A donor with three different masses

The masses along x, y and z are 1, 5/3 and 10. In effective atomic units H = ½p_x² + 0.3p_y² + 0.05p_z² − 1/r. Enclose E, the lowest level with even parity under x → −x, odd parity under y → −y and odd parity under z → −z, in the 3D continuum.

Bounds are rounded outwards (lower ones down, upper ones up). Gaps and percentages come from the printed numbers.

Lowering every inverse mass to 0.1 leaves a Coulomb level with n = 3, so E ≥ −1/(2·0.1·3²) ≥ −0.5556. The kinetic energy contains 0.05(p_x² + p_y² + p_z²) and 0.25(p_x² + p_y²). Each can take part of the charge, as a Coulomb problem in 3 and 2 dimensions with n ≥ 3 and 3/2. Shares in the ratio 0.9 : 1.125 give E ≥ −1/4.05 ≥ −0.2470. From above, the trial function r² e^(−λr) with nℓ, abs(m) = 3d, 1 has ⟨H⟩ = (31/140)λ² − (1/3)λ, and λ = 0.75 gives E ≤ −0.1254.

To prove E ≥ ε, show that H − ε has no negative eigenvalue. For a share t of the kinetic energy, write H − ε = [t(p² + λ²)/2 − 1/r] + W. The bracket is diagonal in the Sturmians, which are Coulomb functions with the common exponent λ and ⟨1/r⟩ = 1. Its entries are tλn − 1, with n = radial nodes + ℓ + 1, so only the first few are negative. W is a sum of squares ‖Xψ‖². Projecting each Xψ on a few Sturmians can only lower it, and leaves a finite matrix (Bazley–Fox).

Take t = 0.1, λ = 2.05 and ε = −0.2102, so that W = 0.45p_x² + 0.25p_y² + 0.000075. Drop the last term, which is positive. Let c₁ to c₈ be ψ's coefficients on (nℓ, abs(m)) = (3d, 1), (4d, 1), (5d, 1), (5g, 3), (5g, 1), (6d, 1), (6g, 3), (6g, 1). The bracket is nonnegative on all others, and on these it gives
  −0.385c₁² − 0.18c₂² + 0.025c₃² + 0.025c₄² + 0.025c₅² + 0.23c₆² + 0.23c₇² + 0.23c₈².
Projected on n ≤ 5, the term in p_x² adds
  0.3844(c₁ + (2√6/15)c₂ − (√21/21)c₃ − √2 c₄ + (√14/7)c₅ − (√14/35)c₆ − (√5/5)c₇ + (√35/35)c₈)²
  + 0.3690(c₂ − (√21/14)c₆ − (√30/4)c₇ + (√210/28)c₈)².
The term in p_y² adds
  0.6492(c₁ + (17√6/114)c₂ − 0.1149c₃ + (25√2/76)c₄ + 0.5275c₅ − (2√14/133)c₆ + (5√5/76)c₇ + 0.1668c₈)²
  + 0.6878(c₂ + (9√14/119)c₃ − (√3/102)c₄ − (√21/238)c₅ − (4√21/119)c₆ + (5√30/68)c₇ + 0.4567c₈)²
  + 0.4651(c₃ − (√42/108)c₄ − (√6/36)c₅ + (√6/4)c₆ − (√105/54)c₇ − (√15/18)c₈)²
  + 0.2847(c₄ + (√10/10)c₇)²
  + 0.2847(c₅ + (√10/10)c₈)²
  + 0.2563(c₆)²
  + 0.2563(c₇)²
  + 0.2563(c₈)².
The sum has the diagonal 0.649, 1.00, 0.572, 1.22, 0.603, 0.723, 1.43, 0.808. Eliminating c₈ down to c₁ gives the pivots 0.808, 1.41, 0.679, 0.561, 1.10, 0.451, 0.457, 0.040. With no negative pivots, E ≥ −0.2102.

Now every square is projected on n ≤ N + 1 and ℓ ≤ max ℓ + 1. The upper bound is Rayleigh–Ritz's on n ≤ N, with its own λ, and both are checked in interval arithmetic.
N | max ℓ | functions | λ | t | lower | upper | gap/binding | seconds, given λ
3 | 2 | 1 | 2.1 | 0.098 | −0.219 | −0.125 | 0.60 | 0.05
4 | 3 | 2 | 1.6 | 0.099 | −0.199 | −0.125 | 0.48 | 0.03
5 | 4 | 5 | 1.8 | 0.099 | −0.172 | −0.1474 | 0.16 | 0.03
7 | 6 | 14 | 1.8 | 0.097 | −0.1586 | −0.1535 | 0.033 | 0.06
9 | 8 | 30 | 1.8 | 0.096 | −0.15610 | −0.15516 | 0.0060 | 0.04
12 | 11 | 70 | 1.8 | 0.096 | −0.155701 | −0.155533 | 0.0011 | 0.04
16 | 12 | 154 | 1.8 | 0.096 | −0.1556396 | −0.155614 | 1.6e-4 | 0.1
22 | 14 | 336 | 1.8 | 0.096 | −0.1556318 | −0.1556275 | 2.8e-5 | 0.2
30 | 17 | 672 | 1.8 | 0.096 | −0.15563052 | −0.15562971 | 5.2e-6 | 1
The binding energy obeys 0.15562971 ≤ −E ≤ 0.15563052, and relative gaps use its lower end. The earlier lower bounds fall short of the best upper one by 257% (heaviest mass), 59% (split charge) and 35% (the worked projection).

At N = 16 and ε = −0.1556396, W = 0.452p_x² + 0.252p_y² + 0.002p_z² + 0.0001196. Without the term in p_x², the bound is −0.222; without p_y², the bound is −0.36; without p_z², the bound is −0.1573.

Keeping only the lowest angular momenta, at N = 16 and the same λ, with t searched afresh:
max ℓ | its weight in ψ at N = 30 (uncertified) | lower | upper
2 | 0.7605 | −0.255 | −0.125
4 | 0.1961 | −0.1652 | −0.1477
6 | 0.0362 | −0.1572 | −0.1538
8 | 0.0061 | −0.15590 | −0.15524
10 | 9.9e-4 | −0.155677 | −0.155554

The best Ritz function's moments (uncertified), with the first trial's in brackets, are ⟨1/r⟩ ≈ 0.311 (0.250), ⟨x²⟩ ≈ 4.46 (3.56), ⟨y²⟩ ≈ 9.53 (10.7), ⟨z²⟩ ≈ 3.06 (10.7), ⟨p_x²⟩ ≈ 0.0662 (0.0804), ⟨p_y²⟩ ≈ 0.274 (0.241) and ⟨p_z²⟩ ≈ 0.805 (0.241).

Other levels, bounded the same way:
sector | level | lower | upper | level − E ≥ | ≤
even in x, even in y, even in z | 1 | −1.12129 | −1.12107 | −0.96567 | −0.96543
even in x, even in y, odd in z | 1 | −0.45667 | −0.45663 | −0.30105 | −0.30099
even in x, odd in y, even in z | 1 | −0.24325 | −0.24323 | −0.08763 | −0.08759

The sector's lowest level of H + gp_z² is concave in g, and its slope is the mean ⟨p_z²⟩. So the chords between lower bounds at ±g and E ≤ −0.15562971 enclose that mean.
g | lower at g | lower at −g | mean ≥ | ≤
0.01 | −0.14826767 | −0.16457353 | 0.73 | 0.90
0.002 | −0.15404985 | −0.15727333 | 0.789 | 0.822
0.0002 | −0.15546973 | −0.15579192 | 0.799 | 0.812